Moment bounds for a ligand-bridged chain of ions of spin 1/2, 3/2 and 1/2, with a hole

The cluster has seven orbitals and eight electrons, with model parameters in eV:
- ions A and C: orbital d₁ at ε = −2; U = 6
- ligands L and M: orbital p at ε = 0; no interaction
- ion B: orbitals d₁, d₂ and d₃ at ε = −10; U = 6, J = 1
Each atom has Σ εᵢnᵢ + U Σ nᵢ↑nᵢ↓, plus Kanamori's (U − 5J/2)nᵢnⱼ − 2J Sᵢ·Sⱼ + J(c†ᵢ↑c†ᵢ↓cⱼ↓cⱼ↑ + h.c.) for each pair of its orbitals. The hopping −t Σσ (c†ᵢσ cⱼσ + h.c.) has t = 1 for A(d₁)–L(p), B(d₁)–L(p), B(d₁)–M(p) and C(d₁)–M(p).

E(S) is this finite model's lowest energy with total spin S, measured from −25 eV, the rounded minimum without hopping. Do high-degree operators on single atoms or bilinears between atoms give the better lower bound?

Bounds are rounded outwards (lower ones down, upper ones up). Gaps and percentages come from the printed numbers, and those marked ≤ are rounded up.

Writing n(s) for n electrons with spin s, the interacting atoms have these lowest energies at and near their fillings:
- A and C: 0(0) at 0; 1(1/2) at −2; 2(0) at 2
- B: 2(0) at −15; 2(1) at −17; 3(1/2) at −18; 3(3/2) at −21; 4(0) at −15; 4(1) at −17

Without hopping, a lowest state has 1(1/2) on A, 1(1/2) on L, 3(3/2) on B, 2(0) on M and 1(1/2) on C, at −2 − 21 − 2. With it, numerical eigenvectors give E(0) ≤ −1.4643, E(1) ≤ −2.0068, E(2) ≤ −1.9625 and E(3) ≤ −0.6457. For certified lower bounds we minimize ⟨H⟩ over symmetric moments that make ⟨X†Y⟩ positive semidefinite for X and Y in one list for the whole cluster, in a state annihilated by Σnᵢ − 8, by the total Sᶻ − S and S⁺, and by operators that lead to an impossible sector. The list always has 1, c, c† and the bilinears within each atom.

One route adds the bilinears between atoms, which gives the D, Q and G conditions. The other makes each interacting atom's density matrix positive, and adds the spin-½ parts of its cubic operators c†cc and quintic ones c†c†ccc, with adjoints, in which just one orbital, a hopping one, appears an odd number of times. For example, with B's orbitals numbered in order, the commutator of c₁↑ with that atom's energy is −10c₁↑ + 6n₁↓c₁↑ + 3n₂↑c₁↑ + 4n₂↓c₁↑ − S⁻₂c₁↓ + c†₁↓c₂↓c₂↑ + 3n₃↑c₁↑ + 4n₃↓c₁↑ − S⁻₃c₁↓ + c†₁↓c₃↓c₃↑. Spin dressing adds Sᶻc↑ + S⁻c↓, with an ion's spin and another atom's hopping electron.

constraints | moments for each S | seconds | E(0) ≥ | E(1) ≥ | E(2) ≥ | gap/|E(1)|
atomic density matrices | 63, 119, 119 | 0.4 | −4.772 | −4.505 | −3.825 | 124%
those + cubic | 80, 153, 153 | 0.7 | −2.627 | −2.604 | −2.243 | 30%
those + cubic + quintic | 110, 213, 213 | 1.4 | −2.626 | −2.603 | −2.238 | 30%
DQG | 138, 319, 319 | 1.3 | −1.5539 | −2.0621 | −1.9626 | 2.8%
DQG + atomic density matrices | 157, 357, 357 | 2.6 | −1.5493 | −2.0618 | −1.9626 | 2.7%
both routes | 192, 427, 427 | 3.9 | −1.5055 | −2.0556 | −1.9626 | 2.4%
both + spin dressing | 304, 673, 673 | 7.2 | −1.4733 | −2.0305 | −1.9626 | 1.2%

For the triplet, which hopping takes down to −2.01 eV, the atomic route leaves 11 times the gap that DQG does. The trial states put the quintet 44.3 meV above the triplet, and the table proves at least 44.2 meV. These are some uncertified optimal moments for S = 1, each rounded on its own, where a hop is Σσ (c†c + h.c.).

mean of | first row | with cubic | DQG | last row | trial state, symmetrized
electrons in A(d₁) | 1.000 | 1.033 | 0.996 | 0.995 | 0.993
electrons in L(p) | 1.500 | 1.443 | 1.475 | 1.476 | 1.476
electrons in B(d₁) | 1.000 | 1.048 | 1.058 | 1.057 | 1.061
electrons in B(d₂) | 1.000 | 1.000 | 1.000 | 1.000 | 1.000
spin squared on A | 0.750 | 0.666 | 0.662 | 0.659 | 0.657
spin squared on B | 3.682 | 3.452 | 3.434 | 3.437 | 3.439
hop A(d₁)–L(p) | 1.247 | 1.161 | 0.938 | 0.948 | 0.956
hop L(p)–B(d₁) | 1.039 | 0.806 | 0.764 | 0.749 | 0.740
spin product of A and B | −0.683 | −0.493 | −0.353 | −0.346 | −0.332

Scaling every hopping changes the comparison as follows.

S | factor | E(S) ≤ | with cubic | gap | DQG | gap
0 | 0.25 | −0.0985 | −0.234 | 138% | −0.1140 | 16%
0 | 0.5 | −0.3884 | −0.844 | 117% | −0.4377 | 13%
0 | 2 | −4.8209 | −6.964 | 44% | −4.929 | 2.2%
0 | 4 | −13.9538 | −16.743 | 20% | −14.125 | 1.2%
1 | 0.25 | −0.1562 | −0.2327 | 49% | −0.1675 | 7.2%
1 | 0.5 | −0.5865 | −0.838 | 43% | −0.6188 | 5.5%
1 | 2 | −6.0860 | −6.913 | 14% | −6.1289 | 0.70%
1 | 4 | −16.0851 | −16.633 | 3.4% | −16.1036 | 0.12%
2 | 0.25 | −0.15756 | −0.2286 | 45% | −0.15757 | ≤0.01%
2 | 0.5 | −0.58753 | −0.786 | 34% | −0.58754 | ≤0.01%
2 | 2 | −5.61677 | −5.867 | 4.5% | −5.61678 | ≤0.01%
2 | 4 | −13.95252 | −14.114 | 1.2% | −13.95253 | ≤0.01%